Delsarte–Yudin and Cohn–Woo three-point bounds for 22 particles on the sphere S² with the long-range repulsion −r

N = 22 classical particles lie on the unit sphere in ℝ³, and r is the chord between two. The energy E sums −r over all 231 pairs, and E₀ is its minimum.

Bounds are rounded outwards (lower ones down, upper ones up). The percentages that pairs and triples leave or close come from the printed bounds.

With t = x·y = 1 − r²/2, a pair has f(t) = −(2 − 2t)^(1/2). The zonal polynomials of S² are P₁ = t, P₂ = (3t² − 1)/2, P₃ = (5t³ − 3t)/2, P₄ = (35t⁴ − 30t² + 3)/8, P₅ = (63t⁵ − 70t³ + 15t)/8, P₆ = (231t⁶ − 315t⁴ + 105t² − 5)/16, … By the addition theorem, each structure factor S_k = 1 + (1/11) Σ_pairs P_k(t) is a sum of squares. For h = Σ c_k P_k,
E = 242 c₀ − 11 h(1) + Σ_pairs (f − h) + 11 Σ_(k≥1) c_k S_k,
so E₀ ≥ 242 c₀ − 11 h(1) if h ≤ f and c₁, c₂, … ≥ 0.

Where should h touch f? The uniform moments are ⟨t^j⟩ = 0, 1/3, 0, 1/5, 0, 1/7, 0, 1/9, … If S₁ to S_m vanished, a particle's 21 partners would have Σ t^j = 22⟨t^j⟩ − 1 = −1, 19/3, −1, 17/5, −1, 15/7, −1, 13/9, … up to j = m. Rule m, the Gauss or Radau quadrature for these sums, puts w partners at each root t of a polynomial. As f's derivatives are nonnegative, its Hermite interpolant there is an h ≤ f. Each has c_k ≥ 0, and proves E₀ ≥ 11 Σ w f. The last column is the rule's own 1 + Σ w P_(m+1)(t), which no real configuration can make negative. All entries are calculated from the unrounded t and w.
m | polynomial | t (w) | f(t) | lower bound | S_(m+1)
1 | 21t + 1 | −1/21 (21) | −1.447 | −334.4 | −9.4
2 | (t + 1)(15t − 4) | −1 (5.21), 4/15 (15.79) | −2.000, −1.211 | −324.98 | −9.8
3 | 27t² + 3t − 8 | −0.603 (10.35), 0.492 (10.65) | −1.790, −1.008 | −321.95 | −6.2
4 | (t + 1)(20t² − 5t − 4) | −1 (2.27), −0.339 (10.52), 0.589 (8.21) | −2.000, −1.637, −0.9063 | −321.168 | −5.8
5 | 65t³ + 15t² − 33t − 3 | −0.796 (5.54), −0.089 (9.02), 0.654 (6.44) | −1.895, −1.476, −0.8321 | −320.859 | −3.4
6 | (t + 1)(175t³ − 15t² − 75t + 3) | −1 (1.18), −0.634 (6.29), 0.040 (7.86), 0.679 (5.67) | −2.000, −1.807, −1.386, −0.8008 | −320.7813 | −1.5
7 | 105t⁴ + 70t³ − 60t² − 30t + 3 | −0.912 (2.52), −0.527 (5.82), 0.087 (7.2), 0.686 (5.46) | −1.956, −1.748, −1.352, −0.7928 | −320.7687 | 3.2
At m = 8, the rule has a root outside (−1, 1). Rule 7 has S₉ = 6.1, S₁₀ = −2.2, S₁₁ = −0.70, S₁₂ = 1.2, S₁₃ = 0.021. Imposing S_k ≥ 0 up to k = 24 gives −320.7652.

For an explicit h of degree 5, round the nodes to −0.8, −0.8, −0.1, −0.1, 0.65, 0.65 (doubled where h is tangent). Calculated unrounded and shown to 5 decimals, f's divided differences are
order 0: −1.89737, −1.89737, −1.48324, −1.48324, −0.83666, −0.83666
order 1: 0.52705, 0.59161, 0.6742, 0.86211, 1.19523
order 2: 0.09223, 0.11799, 0.25054, 0.44416
order 3: 0.03679, 0.09142, 0.25816
order 4: 0.03768, 0.115
order 5: 0.05332
h = −1.89737 + 0.52705(t + 0.8) + 0.09223(t + 0.8)² + 0.03679(t + 0.8)²(t + 0.1) + 0.03768(t + 0.8)²(t + 0.1)² + 0.05332(t + 0.8)²(t + 0.1)²(t − 0.65)
= −1.41433 + 0.70483t + 0.16538t² + 0.09394t³ + 0.099t⁴ + 0.05332t⁵
= −1.3394 + 0.78404 P₁ + 0.16682 P₂ + 0.06128 P₃ + 0.02263 P₄ + 0.00677 P₅.
Here f − h = (t + 0.8)²(t + 0.1)²(t − 0.65)² f⁽⁶⁾(ξ)/720 ≥ 0, h(1) = −0.29786 and E₀ ≥ −320.86.

Could real particles follow rule 7? Call its shells A, B, C, D. The polynomials ℓ_a = Σ ℓ_ak P_k that are 1 on shell a and 0 on the others are 0.0821 − 0.4107 P₁ + 0.2662 P₂ − 0.6509 P₃, 0.3516 − 0.1571 P₁ + 0.3249 P₂ + 1.3958 P₃, 0.2137 − 0.2557 P₁ − 1.3679 P₂ − 1.0895 P₃, 0.3525 + 0.8236 P₁ + 0.7768 P₂ + 0.3446 P₃. Sums of their products would be uniform averages, so a pair in shell c, at t, would carry 22 Σ ℓ_ak ℓ_bk P_k(t)/n_k − ℓ_a(1)δ_bc − ℓ_b(1)δ_ac triangles with the other sides a and b, where n_k = 1, 3, 5, 7 counts harmonics. The table uses the unrounded t and ℓ, and takes each triangle on one of its sides.
ab on c | Gram determinant | count
AA on A | −3.013 | −0.024
AB on A | −1.818 | 0.083
AC on A | −0.527 | −0.194
AD on A | 0.007 | 1.655
BB on A | −0.894 | −0.335
BC on A | −0.034 | 2.449
BD on A | 0.079 | 3.624
CC on A | 0.139 | 4.752
CD on A | −0.418 | 0.194
DD on A | −1.63 | −0.015
BB on B | −0.126 | 1.356
BC on B | 0.485 | 2.131
BD on B | 0.355 | 1.479
CC on B | 0.699 | 1.649
CD on B | 0.182 | 2.36
DD on B | −0.714 | 0.049
CC on C | 0.979 | 1.542
CD on C | 0.525 | 1.663
DD on C | 0.134 | 1.819
DD on D | 0.234 | 2.011
The count is negative for AA on A, AC on A, BB on A and DD on A. The count is positive, although a negative determinant forbids the triangle, for AB on A, BC on A, CD on A, BB on B and DD on B.

For three distinct particles x, y, z let u = x·y, v = x·z, p = y·z − uv and q = (1 − u²)(1 − v²). The zonal polynomials of the azimuths about x become Q₀ = 1, Q₁ = p, Q₂ = 2p² − q, Q₃ = 4p³ − 3pq, Q₄ = 8p⁴ − 8p²q + q², Q₅ = 16p⁵ − 20p³q + 5pq², … Averaged over triples, M_k[i, j] = 20⟨u^i v^j Q_k⟩ + ⟨u^(i+j) (1 − u²)^k⟩ is positive semidefinite, by the same addition theorem, and the Gram determinant requires q ≥ p². A semidefinite program adds this up to total degree D, and interval arithmetic verifies its bound.
D | moments | nearest shells t (w) with w > 0.06, uncertified | lower bound | seconds
14 | 146 | …, −0.51 (3.7), −0.04 (4.1), 0.18 (3.7), 0.68 (2.9), 0.7 (2.4) | −320.7647 | 3.9
16 | 203 | …, −0.04 (3.7), 0.16 (3.8), 0.45 (0.2), 0.67 (3.6), 0.72 (1.7) | −320.76113 | 12

The best of 1000 numerical descents has, numerically, the point group Td, 3 kinds of site (12 + 6 + 4) and the Delaunay coordinations 5 (×12), 6 (×10), with t from −1 to 0.731. Its verified energy gives −320.76113 ≤ E₀ ≤ −320.75292. Random positions average −308.00, so the correlation energy (the amount that the upper bound saves) is 12.75. Pairs alone leave 0.096% of the correlation energy. Triples close 4.1% of that at D = 14 and 33.1% at D = 16, leaving 0.064%.

At D = 16 the gain over pairs (uncertified) falls to 89% without q ≥ p², 90% without M₀, 13% without M₁, 32% without M₂, 41% without M₃, 86% without M₄ and 85% without M₅. These tests don't cover the other constraints. S₁ to S₁₀ are 0, 0, 0, 0.00023, 0.00017, 0.0084, 0.076, 4.2, 3.1, 0 in the relaxed optimum (where 0 means under 10⁻⁴) and 0, 0, 0.00048, 0.0011, 0, 0.011, 0.42, 3.8, 2.7, 0.070 in the trial. On the trial, the certificate's slack comes from penalized triangles (79%) and smaller terms (21%). No pair's slack can exceed the gap, so interval bounds on it show that a ground state has every r ≥ 0.32.